Which solvable potential comes closest to a shifted logarithmic potential?

In the continuum in three dimensions, H = −∇² + V(r) (ħ = 1, mass ½), with V(r) = 2 ln(1 + r). With n radial nodes, bound the levels (n = 0, ℓ = 3), (n = 0, ℓ = 4), (n = 0, ℓ = 6) and (n = 2, ℓ = 3) by pointwise comparison with solvable potentials. Errors, in brackets, are relative to the kinetic energy.

Bounds are rounded outwards (lower ones down, upper ones up). Errors and the gap come from the printed numbers.

Let U be V plus the centrifugal term. If U − W ≥ c everywhere, min–max puts each level above c plus W's level, and U − W ≤ c puts it below. Each c is proved in interval arithmetic, for rounded parameters. Only some of the forms tried are listed. On each side the last is the best, leaving aside any that barely improves on a simpler one. Errors are measured from the middle of the node count's interval.

For n = 0, ℓ = 3, U = 2 ln(1 + r) + 12/r², and a validated node count gives 4.29558 < E < 4.29559, with a kinetic energy near 0.819.
- The Coulomb form, W = s(s − 1)/r² − b/r, has the level −b²/(2n + 2s)². With s = 4 and b = 7.24: W = 12/r² − 7.24/r and U − W ≥ 5.0181, tightest at r ≈ 4.4. Adding −(7.24/8)² ≈ −0.8190 gives E ≥ 4.199 (12%).
- The Pöschl–Teller form, W = α²s(s − 1)/sinh²(αr) − α²b(b + 1) sech²(αr), has the level −α²(b − s − 2n)² if b > s + 2n. With α = 0.16, s = 3.5 and b = 9.14: W = 0.224/sinh²(0.16r) − 2.37259776 sech²(0.16r) and U − W ≥ 5.10308, tightest at r ≈ 3.3 and 6.0. Adding −(0.16·5.64)² ≈ −0.81433 gives E ≥ 4.2887 (0.84%).
- From below, the search found no gain from moving s away from 4 in the Coulomb form.
- The oscillator form, W = s(s − 1)/r² + b²r², has the level b(4n + 2s + 1). With s = 4 and b = 0.184: W = 12/r² + 0.033856r² and U − W ≤ 2.7373, tightest at r ≈ 5.0. Adding 0.184·9 ≈ 1.6560 gives E ≤ 4.394 (12%).
- The trigonometric Rosen–Morse form, W = s(s − 1)α²/sin²(αr) − bα cot(αr), has the level −b²/(2n + 2s)² + α²(n + s)² inside a wall at π/α. With α = 0.16, s = 5.03 and b = 9.1: W = 0.51893504/sin²(0.16r) − 1.456 cot(0.16r) and U − W ≤ 4.47127, tightest at r ≈ 3.4 and 6.1. Adding 0.8048² − (9.1/10.06)² ≈ −0.17055 gives E ≤ 4.3008 (0.64%).
- From above, the search found no gain from moving s away from 4 in the oscillator form.
The gap is 1.5%. This is how far the two best curves lie from U:
r | 2.4 | 3.5 | 4.7 | 6.2 | 7.9
probability inside r | 2% | 16% | 49% | 85% | 98%
Pöschl–Teller, below | 0.0357 | 0.0010 | 0.0038 | 0.0002 | 0.0265
trigonometric Rosen–Morse, above | 0.0344 | 0.0003 | 0.0025 | 0.00003 | 0.0166

For n = 0, ℓ = 4, U = 2 ln(1 + r) + 20/r², and a validated node count gives 4.64826 < E < 4.64827, with a kinetic energy near 0.847.
- Coulomb, with s = 5 and b = 9.19: W = 20/r² − 9.19/r and U − W ≥ 5.4143, tightest at r ≈ 5.4. Adding −(9.19/10)² ≈ −0.8446 gives E ≥ 4.569 (9.4%).
- Pöschl–Teller, with α = 0.13, s = 4.33 and b = 11.4: W = 0.24367941/sinh²(0.13r) − 2.388984 sech²(0.13r) and U − W ≥ 5.48795, tightest at r ≈ 4.2. Adding −(0.13·7.07)² ≈ −0.84474 gives E ≥ 4.6432 (0.60%).
- Oscillator, with s = 5 and b = 0.158: W = 20/r² + 0.024964r² and U − W ≤ 2.9942, tightest at r ≈ 5.8. Adding 0.158·11 ≈ 1.7380 gives E ≤ 4.733 (10%).
- Trigonometric Rosen–Morse, with α = 0.13, s = 6.24 and b = 11.5: W = 0.55258944/sin²(0.13r) − 1.495 cot(0.13r) and U − W ≤ 4.84281, tightest at r ≈ 7.3. Adding 0.8112² − (11.5/12.48)² ≈ −0.19107 gives E ≤ 4.6518 (0.42%).

For n = 0, ℓ = 6, U = 2 ln(1 + r) + 42/r², and a validated node count gives 5.20822 < E < 5.20823, with a kinetic energy near 0.883.
- Coulomb, with s = 7 and b = 13.1: W = 42/r² − 13.1/r and U − W ≥ 6.0267, tightest at r ≈ 7.4. Adding −(13.1/14)² ≈ −0.8756 gives E ≥ 5.151 (6.5%).
- Pöschl–Teller, with α = 0.099, s = 6.1 and b = 15.2: W = 0.30490911/sinh²(0.099r) − 2.41339824 sech²(0.099r) and U − W ≥ 6.01721, tightest at r ≈ 9.2. Adding −(0.099·9.1)² ≈ −0.81162 gives E ≥ 5.2055 (0.31%).
- Oscillator, with s = 7 and b = 0.12: W = 42/r² + 0.0144r² and U − W ≤ 3.4735, tightest at r ≈ 7.8. Adding 0.12·15 ≈ 1.8000 gives E ≤ 5.274 (7.4%).
- Trigonometric Rosen–Morse, with α = 0.096, s = 8.6 and b = 16: W = 0.60235776/sin²(0.096r) − 1.536 cot(0.096r) and U − W ≤ 5.39389, tightest at r ≈ 9.4. Adding 0.8256² − (16/17.2)² ≈ −0.18372 gives E ≤ 5.2102 (0.22%).

For n = 2, ℓ = 3, U = 2 ln(1 + r) + 12/r², and a validated node count gives 5.2138 < E < 5.2139, with a kinetic energy near 0.873.
- Coulomb, with s = 4 and b = 11.1: W = 12/r² − 11.1/r and U − W ≥ 5.7373, tightest at r ≈ 6.4. Adding −(11.1/12)² ≈ −0.8556 gives E ≥ 4.881 (38%).
- Pöschl–Teller, with α = 0.12, s = 3.4 and b = 13.5: W = 0.117504/sinh²(0.12r) − 2.8188 sech²(0.12r) and U − W ≥ 5.7199, tightest at r ≈ 2.9. Adding −(0.12·6.1)² ≈ −0.5358 gives E ≥ 5.184 (3.4%).
- Oscillator, with s = 4 and b = 0.106: W = 12/r² + 0.011236r² and U − W ≤ 3.6952, tightest at r ≈ 8.9. Adding 0.106·17 ≈ 1.8020 gives E ≤ 5.498 (33%).
- Trigonometric Rosen–Morse, with α = 0.12, s = 5.38 and b = 11.6: W = 0.33932736/sin²(0.12r) − 1.392 cot(0.12r) and U − W ≤ 5.0701, tightest at r ≈ 3.1. Adding 0.8856² − (11.6/14.76)² ≈ 0.1666 gives E ≤ 5.237 (2.7%).

By these comparisons, the step from (n = 0, ℓ = 6) up to (n = 2, ℓ = 3) is between −0.027 and 0.032, which leaves their order open.